Three spin-½ fermions in a box with two barriers, in one dimension

Three spin-½ fermions (ħ = m = 1) move in the continuum between hard walls at x = ±2, in the potential v(x) = 0.5χ[−1, 0] + 4χ[0.25, 0.75], where χ is 1 on its interval and 0 elsewhere. They have the softened dipolar repulsion w(r) = 0.5/(r² + 0.5625)^(3/2). E is the lowest doublet, and E′ the lowest quartet.

Bounds, including those on w, one-particle levels and Onsager's cost, are rounded outwards (lower ones down, upper ones up). Tabulated gaps come from the printed numbers.

The lowest one-particle levels are:
orbital | free wavenumber | energy to first order in v | certified at least
1 | (1/4)π | 0.308 + 1.049 | 0.994
2 | (1/2)π | 1.234 + 0.625 | 1.806
3 | (3/4)π | 2.776 + 0.321 | 3.133
4 | π | 4.935 + 0.943 | 5.973
Dropping w gives E ≥ 2 × 0.994 + 1.806 = 3.794, and w ≥ w(4) ≥ 0.007 for each of three pairs raises that to 3.815.

Onsager: w is positive definite, so the three particles with countercharges 0.9, 0.9 and 0.9 at −1.25, −0.25 and 1.25 have energy ≥ 0, self-terms included. In place of their repulsion, v gains 0.9w(|x + 1.25|) + 0.9w(|x + 0.25|) + 0.9w(|x − 1.25|), at a cost of ½(3 + 0.9² + 0.9² + 0.9²)w(0) + 0.81w(1) + 0.81w(1.5) + 0.81w(2.5) ≤ 3.534. The new levels give E ≥ 2 × 2.233 + 2.868 − 3.534 = 3.800, no real gain.

A preliminary trial state gives E ≤ 4.7. Bazley's inequality w ≥ P[P(w + c)⁻¹P]⁻¹P − c holds for any projection P and shift c > 0. If P keeps the orbital products with energy under the cutoff 4.7 + 3c, all others stay at or above 4.7, and a finite matrix gives the bound. Projected singly, the pairs in the orbitals (1,1,2), even or odd under exchange, would trade means for harmonic means:
pair | number | ⟨w⟩ | 1/⟨1/(w + 0.1)⟩ − 0.1
(1,1) even | 1 | 0.618 | 0.363
(1,2) odd | 1.5 | 0.218 − 0.107 ≈ 0.111 | 0.073
(1,2) even | 0.5 | 0.218 + 0.107 ≈ 0.325 | 0.132
First order is about 3.794 + 0.618 + 1.5 × 0.111 + 0.5 × 0.325 ≈ 4.741. The cutoff 5 keeps two doublets and gives 4.440. The best trial state's main configurations in the first eight orbitals have these uncertified weights.
orbitals | energy | in that matrix's lowest state | in the best trial state
(1,1,2) | 2 × 0.994 + 1.806 = 3.794 | 0.9994 | 0.9843
(1,1,3) | 2 × 0.994 + 3.133 = 5.121 | left out | 0.0073
(1,2,3) | 0.994 + 1.806 + 3.133 = 5.933 | left out | 0.0031
(2,3,3) | 1.806 + 2 × 3.133 = 8.072 | left out | 0.0026
(1,1,4) | 2 × 0.994 + 5.973 = 7.961 | left out | 0.0006
(2,2,3) | 2 × 1.806 + 3.133 = 6.745 | left out | 0.0005
(1,2,2) | 0.994 + 2 × 1.806 = 4.606 | 0.0006 | 0.0005
all others | – | under 0.0005 | 0.0011

Rayleigh–Ritz gives upper bounds, and gaps are relative to w's effect, 0.903.
c | cutoff | states | lower | upper | gap | time
0.1 | 5 | 2 | 4.44 | 4.75 | 34% | 20 ms
1 | 7.7 | 7 | 4.641 | 4.719 | 8.6% | 20 ms
3 | 13.7 | 26 | 4.6916 | 4.6998 | 0.91% | 30 ms
7 | 25.7 | 89 | 4.69697 | 4.69752 | 0.061% | 40 ms
15 | 49.7 | 281 | 4.69718 | 4.69744 | 0.029% | 70 ms
30 | 94.7 | 796 | 4.69719 | 4.69744 | 0.028% | 0.32 s
At the fixed cutoff 49.7, c = 0.75 gives 4.69708, c = 7.5 gives 4.69717, c = 15 gives 4.69718 and c = 16.5 gives only the omitted states' 49.7 − 3 × 16.5 = 0.2. Altogether 4.69719 ≤ E ≤ 4.69744. Even without w, the enclosures of the orbital energies would leave a gap of 0.00026.

The same method encloses the other state.
state | bound without w | main orbitals and weight | lower | upper | minus E
lowest quartet | 5.933 | (1,2,3), over 99% | 6.47975 | 6.48005 | [1.78231, 1.78286]

Other repulsions give:
w | E | E′ − E
0.05/(r² + 0.5625)^(3/2) | [3.88917, 3.88944] | [2.10044, 2.10102]
0.125/(r² + 0.5625)^(3/2) | [4.02864, 4.02890] | [2.04378, 2.04435]
0.25/(r² + 0.5625)^(3/2) | [4.25654, 4.25681] | [1.95282, 1.95340]
0.75/(r² + 0.5625)^(3/2) | [5.11990, 5.12014] | [1.62494, 1.62547]